Temple's inequality for a quadratic-plus-quartic potential in four dimensions

(a) A particle in four dimensions has H = −∇² + V with V = r⁴/5 + 2r² (ħ²/2m = 1). E₀ is its lowest energy with angular momentum ℓ = 2. Enclose E₀ from the mean and variance of H in simple states, with a proved bound on the next level.
(b) As in (a), with V = r⁴ + 2r².

Bounds are rounded outwards (lower ones down, upper ones up), ρ is rounded down, and energy variances are rounded up. Gaps and percentages come from the rounded numbers as printed.

(a) Writing ψ = r²Yf(r), with Y a spherical harmonic, makes f a radial function in 8 dimensions, with ∇²f = f″ + 7f′/r and weight r⁷.

Let E₁ be the next level in this sector. The harmonic potential V₀ = 25r²/9 has levels eₙ = (5/3)(4n + 8). Since
  V − V₀ + 4/5 = r⁴/5 − 7r²/9 + 4/5 = (1/5)(r² − 2)² + r²/45 ≥ 0
min–max gives E₁ ≥ 20 − 4/5 = 96/5.

If E₁ ≥ ρ, then (H − E₀)(H − ρ) ≥ 0, so a state of mean energy η < ρ and variance σ² gives Temple's bounds η − σ²/(ρ − η) ≤ E₀ ≤ η. Take ρ = 96/5.

For f = φ = e^(−7r²/8), (H − 14)f = (r⁴/5 − 17r²/16)φ. Averaging over the normalized φ², ⟨rⁿ⁺²⟩/⟨rⁿ⟩ = 2(n + 8)/7, so ⟨r²⟩ = 16/7, ⟨r⁴⟩ = 320/49, ⟨r⁶⟩ = 7680/343 and ⟨r⁸⟩ = 30720/343. Then
  (f, (H − 14)f) = ⟨r⁴/5 − 17r²/16⟩ = 64/49 − 17/7 = −55/49
  ‖(H − 14)f‖² = ⟨r⁸/25 − 17r⁶/40 + 289r⁴/256⟩ = 6144/1715 − 3264/343 + 1445/196 = 9871/6860
so η = 14 − 55/49 = 631/49 and σ² = 9871/6860 − (55/49)² < 0.18. Thus E₀ ≥ 631/49 − 0.18/(96/5 − 631/49) > 12.8490.

So 12.8490 ≤ E₀ ≤ 12.8776, a gap of 0.22% of the height above the bottom of the well. Numerically (uncertified) E₀ ≈ 12.86629. On the same scale the lower bound misses it by 0.13%, and the upper by 0.088%. By Eckart's inequality this state has a squared overlap of at least (ρ − η)/(ρ − E₀) ≥ (1549/245)/(96/5 − 12.849) ≥ 0.9955 with the true one.

(b) The harmonic potential V₀ = 25r²/4 has levels eₙ = (5/2)(4n + 8). Since
  V − V₀ + 289/64 = r⁴ − 17r²/4 + 289/64 = (r² − 17/8)² ≥ 0
min–max gives E₁ ≥ 30 − 289/64 = 1631/64.

Take ρ = 76/3.

For f = φ = e^(−5r²/4), (H − 20)f = (r⁴ − 17r²/4)φ. Averaging over the normalized φ², ⟨rⁿ⁺²⟩/⟨rⁿ⟩ = (n + 8)/5, so ⟨r²⟩ = 8/5, ⟨r⁴⟩ = 16/5, ⟨r⁶⟩ = 192/25 and ⟨r⁸⟩ = 2688/125. Then
  (f, (H − 20)f) = ⟨r⁴ − 17r²/4⟩ = 16/5 − 34/5 = −18/5
  ‖(H − 20)f‖² = ⟨r⁸ − 17r⁶/2 + 289r⁴/16⟩ = 2688/125 − 1632/25 + 289/5 = 1753/125
so η = 20 − 18/5 = 82/5 and σ² = 1753/125 − (18/5)² = 133/125. Thus E₀ ≥ 82/5 − (133/125)/(76/3 − 82/5) = 54541/3350 > 16.2808.

For f = (1 + r²/2)φ with φ = e^(−3r²/2), (H − 16)f = (r⁶/2 − 5r⁴/2 + 3r²)φ. Averaging over the normalized φ², ⟨rⁿ⁺²⟩/⟨rⁿ⟩ = (n + 8)/6, so ⟨r²⟩ = 4/3, ⟨r⁴⟩ = 20/9, ⟨r⁶⟩ = 40/9, ⟨r⁸⟩ = 280/27, ⟨r¹⁰⟩ = 2240/81 and ⟨r¹²⟩ = 2240/27. Then
  ‖f‖² = ⟨r⁴/4 + r² + 1⟩ = 5/9 + 4/3 + 1 = 26/9
  (f, (H − 16)f) = ⟨r⁸/4 − 3r⁶/4 − r⁴ + 3r²⟩ = 70/27 − 10/3 − 20/9 + 4 = 28/27
  ‖(H − 16)f‖² = ⟨r¹²/4 − 5r¹⁰/2 + 37r⁸/4 − 15r⁶ + 9r⁴⟩ = 560/27 − 5600/81 + 2590/27 − 200/3 + 20 = 70/81
so η = 16 + (28/27)/(26/9) = 638/39 and σ² = (70/81)/(26/9) − (14/39)² = 259/1521. Thus E₀ ≥ 638/39 − (259/1521)/(76/3 − 638/39) = 817/50 = 16.34.

So 16.3400 ≤ E₀ ≤ 16.3590, a gap of 0.12% of the height above the bottom of the well. Numerically (uncertified) E₀ ≈ 16.35128. On the same scale the lower bounds 16.2808 and 16.3400 miss it by 0.43% and 0.069%, and the upper bounds 16.4000 and 16.3590 by 0.30% and 0.047%. By Eckart's inequality the last state has a squared overlap of at least (ρ − η)/(ρ − E₀) ≥ (350/39)/(76/3 − 16.34) ≥ 0.9978 with the true one.